A wire network of seven cells at flux 1/5 per square

· · · 1 ·
· · 2 1 3
4 5 2 · ·
· 6 7 · ·

Equal digits mark the unit squares of one cell, and thin wires follow the cells' outlines. With f = 1/5 flux quanta per square, bound the lowest eigenvalue λ of (−i d/ds − a)², where a is the vector potential along a wire and junctions are Kirchhoff. In a superconductor, λ sets the Little–Parks shift of Tc.

Bounds are rounded outwards (lower ones down, upper ones up). Percentages come from the printed bounds.

From the picture's lower left corner, the junctions are at A(3, 3), B(4, 3), C(1, 2), D(2, 2), E(3, 2), F(4, 2), G(1, 1), H(2, 1), I(3, 1), J(2, 0). A ring of length P whose flux is δ from an integer costs at least (2πδ/P)². Share out each wire's kinetic energy among rings:

cells enclosed | wires | P | flux | level | share | share×level ≥
1 | AB AE BF EF | 6 | 2/5 | 4π²/225 | 1/5 | 0.0350
2 | AD AE DH EI HI | 6 | 2/5 | 4π²/225 | 2/5 | 0.0701
3 | BF BF′ | 4 | 1/5 | π²/100 | 1/2 | 0.0493
4 | CG CG′ | 4 | 1/5 | π²/100 | 2/5 | 0.0394
7 | HI HJ IJ | 4 | 1/5 | π²/100 | 3/10 | 0.0296
1, 3 | AB AE BF′ EF | 8 | 3/5 | π²/100 | 2/5 | 0.0394
4, 5 | CD CG′ DH GH | 6 | 2/5 | 4π²/225 | 1/5 | 0.0350
5, 6 | CD CG DH GJ HJ | 6 | 2/5 | 4π²/225 | 1/5 | 0.0350
6, 7 | GH GJ HI IJ | 6 | 2/5 | 4π²/225 | 3/10 | 0.0526
4, 5, 6 | CD CG′ DH GJ HJ | 8 | 3/5 | π²/100 | 1/5 | 0.0197
1, 2, 3, 5, 7 | AB AD BF′ CD CG EF EI GH HJ IJ | 16 | 7/5 | π²/400 | 1/10 | 0.0024
1, 2, 5, 6, 7 | AB AD BF CD CG EF EI GJ IJ | 14 | 7/5 | 4π²/1225 | 3/10 | 0.0096

No wire's shares may exceed 1 in all, and each wire collects share×level from every ring through it. The phase θ is for later.

wire | cells beside it | ℓ | θ = 2πf∫x dy | share used | cost per probability
AB | 1 | 3 | −2π/5 | 1 | 0.0350 + 0.0394 + 0.0024 + 0.0096 = 0.0864
AD | 2 | 2 | −4π/5 | 4/5 | 0.0701 + 0.0024 + 0.0096 = 0.0821
AE | 1, 2 | 1 | −6π/5 | 1 | 0.0350 + 0.0701 + 0.0394 = 0.1445
BF | 1, 3 | 1 | −8π/5 | 1 | 0.0350 + 0.0493 + 0.0096 = 0.0939
BF′ | 3 | 3 | −2π | 1 | 0.0493 + 0.0394 + 0.0024 = 0.0911
CD | 5 | 1 | 0 | 1 | 0.0350 + 0.0350 + 0.0197 + 0.0024 + 0.0096 = 0.1017
CG | 4, 5 | 1 | −2π/5 | 1 | 0.0394 + 0.0350 + 0.0024 + 0.0096 = 0.0864
CG′ | 4 | 3 | 0 | 4/5 | 0.0394 + 0.0350 + 0.0197 = 0.0941
DH | 2, 5 | 1 | −4π/5 | 1 | 0.0701 + 0.0350 + 0.0350 + 0.0197 = 0.1598
EF | 1 | 1 | 0 | 1 | 0.0350 + 0.0394 + 0.0024 + 0.0096 = 0.0864
EI | 2 | 1 | −6π/5 | 4/5 | 0.0701 + 0.0024 + 0.0096 = 0.0821
GH | 5, 6 | 1 | 0 | 3/5 | 0.0350 + 0.0526 + 0.0024 = 0.0900
GJ | 6 | 2 | −2π/5 | 1 | 0.0350 + 0.0526 + 0.0197 + 0.0096 = 0.1169
HI | 2, 7 | 1 | 0 | 1 | 0.0701 + 0.0296 + 0.0526 = 0.1523
HJ | 6, 7 | 1 | −4π/5 | 4/5 | 0.0296 + 0.0350 + 0.0197 + 0.0024 = 0.0867
IJ | 7 | 2 | −6π/5 | 1 | 0.0296 + 0.0526 + 0.0024 + 0.0096 = 0.0942

The cheapest wire bounds the whole, so λ ≥ 0.0821, set by AD and EI. From above, London's trial state has constant modulus. If its phase winds (0, 1, 0, 0, 0, 0, 0) times around the cells, its loop currents 2πj obey Kirchhoff's equations, with lengths as resistances and winding − flux as the source:

6j₁ − j₂ − j₃ = −2/5
−j₁ + 6j₂ − j₅ − j₇ = 1 − 2/5
−j₁ + 4j₃ = −1/5
4j₄ − j₅ = −1/5
−j₂ − j₄ + 4j₅ − j₆ = −1/5
−j₅ + 4j₆ − j₇ = −1/5
−j₂ − j₆ + 4j₇ = −1/5

Thus j ≈ (−0.0664, 0.0684, −0.0666, −0.0675, −0.0700, −0.0808, −0.0531), and Σj×(right side) ≈ 0.1352. Times 4π², over the total length 25, this gives λ ≤ 0.2135. The windings (1, 0, 0, 0, 0, 0, 0) give the next-lowest value, 0.2684.

Solving on each wire gives an exact count. The levels below k² number Σ⌊kℓ/π⌋ plus the negative pivots of the Hermitian matrix with diagonal Σ cot kℓ and off-diagonals −Σexp(iθ)/sin kℓ.

Here every kℓ is below π, so only the pivots count.

k | pivots, A to J | count
0.4382 | 3.23, 2.33, 4.53, 3.28, 4.08, 0.518, 2.81, 4.21, 1.77, 0.0017 | 0
0.4383 | 3.23, 2.33, 4.53, 3.27, 4.08, 0.517, 2.81, 4.20, 1.76, −0.0068 | 1

The count gives 0.192019 ≤ λ ≤ 0.192107. The rings reach 43% of that upper bound, and London's exceeds it by 11%.

The three methods at this and other fields:

flux f | rings' bound, best shares | λ | London's bound | windings
1/20 | 0.0115 | 0.0186 to 0.0187 | 0.0187 | (0, 0, 0, 0, 0, 0, 0)
1/10 | 0.0439 | 0.0733 to 0.0734 | 0.0748 | (0, 0, 0, 0, 0, 0, 0)
1/5 | 0.0870 | 0.192019 to 0.192107 | 0.214 | (0, 1, 0, 0, 0, 0, 0)
3/10 | 0.107 | 0.216 to 0.217 | 0.311 | (1, 1, 0, 0, 0, 0, 0)
2/5 | 0.0511 | 0.191 to 0.192 | 0.359 | (1, 1, 0, 0, 0, 1, 0)
1/2 | 0.111 | 0.194 to 0.195 | 0.402 | (1, 1, 0, 0, 1, 0, 1)